Local energies for the three-state quantum Potts model on the complete bipartite graph of 3 + 3 sites

The bonds ⟨ij⟩ are 1–4, 1–5, 1–6, 2–4, 2–5, 2–6, 3–4, 3–5, 3–6. Each site has one of three colours. A bond with equal colours has energy J, and each change of one site's colour has amplitude −h. Enclose the lowest eigenvalue E₀ for
  J = 3; h = 1

Bounds are rounded outwards (lower ones down, upper ones up). Percentages come from the rounded numbers as printed.

No off-diagonal element is positive, so by Perron–Frobenius some ground state is nonnegative and has every symmetry. Up to the site permutations (1 4 2 5 3 6) and (1 2), and renaming the colours, the amplitudes (with their weights) are ψ₁ on AAAAAA (3), ψ₂ on AAAAAB (36), ψ₃ on AAAABB (36), ψ₄ on AAAABC (36), ψ₅ on AAABBB (6), ψ₆ on AAABBC (36), ψ₇ on AABAAB (54), ψ₈ on AABAAC (54), ψ₉ on AABABB (54), ψ₁₀ on AABABC (216), ψ₁₁ on AABACC (108), ψ₁₂ on AABBCC (54), ψ₁₃ on ABCABC (36). The weight w counts the configurations that share an amplitude. H is symmetric for the squared norm Σ wψ², and ⟨H⟩ = Σ wψ(Hψ)/Σ wψ². On the amplitudes, H acts as
  (Hψ)₁ = 27ψ₁ − 12ψ₂
  (Hψ)₂ = −ψ₁ + 17ψ₂ − 2ψ₃ − 2ψ₄ − 3ψ₇ − 3ψ₈
  (Hψ)₃ = −2ψ₂ + 9ψ₃ − 2ψ₄ − ψ₅ − ψ₆ − 3ψ₉ − 3ψ₁₁
  (Hψ)₄ = −2ψ₂ − 2ψ₃ + 9ψ₄ − 2ψ₆ − 6ψ₁₀
  (Hψ)₅ = −6ψ₃ − 6ψ₆
  (Hψ)₆ = −ψ₃ − 2ψ₄ − ψ₅ − 2ψ₆ − 3ψ₁₁ − 3ψ₁₂
  (Hψ)₇ = −2ψ₂ + 15ψ₇ − 2ψ₈ − 4ψ₉ − 4ψ₁₀
  (Hψ)₈ = −2ψ₂ − 2ψ₇ + 12ψ₈ − 4ψ₁₀ − 4ψ₁₁
  (Hψ)₉ = −2ψ₃ − 4ψ₇ + 12ψ₉ − 4ψ₁₀ − 2ψ₁₁
  (Hψ)₁₀ = −ψ₄ − ψ₇ − ψ₈ − ψ₉ + 6ψ₁₀ − 2ψ₁₁ − ψ₁₂ − 2ψ₁₃
  (Hψ)₁₁ = −ψ₃ − ψ₆ − 2ψ₈ − ψ₉ − 4ψ₁₀ + 6ψ₁₁ − 3ψ₁₂
  (Hψ)₁₂ = −2ψ₆ − 4ψ₁₀ − 6ψ₁₁ + 3ψ₁₂
  (Hψ)₁₃ = −12ψ₁₀ + 9ψ₁₃
The row sums are 15, 6, −3, −3, −12, −12, 3, 0, 0, −3, −6, −9, −3, so E₀ ≥ −12 (Gershgorin).

For any positive ψ, the lowest level is a weighted average of the entry-by-entry ratios Hψ/ψ, as the overlap of ψ with that nonnegative ground state shows. So the least ratio is a lower bound (Barta), while ⟨H⟩ is an upper bound. ψ = (1, 1, 2, 2, 6, 5, 1, 1, 1, 1, 2, 3, 1) gives Hψ = (15, 2, −8, −4, −42, −37, 3, −4, −4, −8, −11, −17, −3), with ratios of about 15, 2, −4, −2, −7, −7.4, 3, −4, −4, −8, −5.5, −5.67, −3. The least gives E₀ ≥ −8, and ⟨H⟩ = (45 + 72 − 576 − 288 − 1512 − 6660 + 162 − 216 − 216 − 1728 − 2376 − 2754 − 108)/(3 + 36 + 144 + 144 + 216 + 900 + 54 + 54 + 54 + 216 + 432 + 486 + 36) = −1077/185 ≤ −5.8216.

ψ = (1, 2, 5, 5, 20, 17, 2, 3, 3, 4, 6, 9, 4) gives Hψ = (3, −2, −33, −27, −132, −114, −8, −12, −10, −18, −38, −59, −12), with ratios of about 3, −1, −6.6, −5.4, −6.6, −6.71, −4, −4, −3.33, −4.5, −6.33, −6.56, −3. The least gives E₀ ≥ −114/17 ≥ −6.7059, and ⟨H⟩ = (9 − 144 − 5940 − 4860 − 15840 − 69768 − 864 − 1944 − 1620 − 15552 − 24624 − 28674 − 1728)/(3 + 144 + 900 + 900 + 2400 + 10404 + 216 + 486 + 486 + 3456 + 3888 + 4374 + 576) ≤ −6.0761.

Hence −6.7059 ≤ E₀ ≤ −6.0761, a gap of 10% of the trial energy's depth below the best unsymmetrized configuration (at 0). Numerically (uncertified) E₀ ≈ −6.2404, so the lower bound has 74% of the slack.